An entropy bound for a polygonal well

(a) A particle in the plane has H = −∇² + N² (ħ²/2m = 1), where N = max[|−x − y|, |x − 3y|]. Enclose its lowest energy E₀.
(b) As in (a), with N = max[|−2x − y|, |x − 3y|].

Bounds are rounded outwards (lower ones down, upper ones up). Percentage gaps come from the rounded numbers as printed.

(a) Cut the polygon N ≤ 1 into triangles from the origin, which come in opposite pairs. Half of the polygon's sides are
  −x − y = 1 from (−1, 0) to (−1/2, −1/2): area 1/4, |∇N|² = 2
  x − 3y = 1 from (−1/2, −1/2) to (1, 0): area 1/4, |∇N|² = 10
So its area is A = 2(1/4 + 1/4) = 1, and |∇N|² has the mean μ = 2(1/2 + 5/2) = 6.

The logarithmic Sobolev inequality and Gibbs's principle give βE₀ ≥ 2 + ln(πβ/Z) for every β > 0, where Z = ∫exp(−βN²) = A/β. The best β makes the right side 2. The logarithmic Sobolev bound is E₀ ≥ 2√(π/A) = 2√(π) = 2√π > 3.54.

A maximum exceeds an average, so N² ≥ (1/5)(−x − y)² + (4/5)(x − 3y)² = x² − 22xy/5 + 37y²/5. With that oscillator's matrix M, E₀ ≥ √(tr M + 2√det M) = √(42/5 + 2√(64/25)) = √290/5 > 3.40, which is worse.

The state exp(−aN²/2) has the energy μa + 1/a. The best width of the trial state gives E₀ ≤ 2√μ = 2√6 < 4.90.

So 3.54 ≤ E₀ ≤ 4.90, a gap of 28% of the upper bound. A grid gives about 4.07 (uncertified).

(b) Half of the polygon's sides are
  −2x − y = 1 from (−4/7, 1/7) to (−2/7, −3/7): area 1/7, |∇N|² = 5
  x − 3y = 1 from (−2/7, −3/7) to (4/7, −1/7): area 1/7, |∇N|² = 10
So its area is A = 2(1/7 + 1/7) = 4/7, and |∇N|² has the mean μ = 2(5/7 + 10/7)/(4/7) = 15/2.

The logarithmic Sobolev bound is E₀ ≥ 2√(π/A) = 2√(7π/4) = √7·√π > 4.68.

A maximum exceeds an average, so N² ≥ (1/3)(−2x − y)² + (2/3)(x − 3y)² = 2x² − 8xy/3 + 19y²/3. With that oscillator's matrix M, E₀ ≥ √(tr M + 2√det M) = √(25/3 + 2√(98/9)) = √(25/3 + 14√2/3) > 3.86, which is worse.

The best width of the trial state gives E₀ ≤ 2√μ = 2√(15/2) = √30 < 5.48.

So 4.68 ≤ E₀ ≤ 5.48, a gap of 15% of the upper bound. A grid gives about 4.86 (uncertified).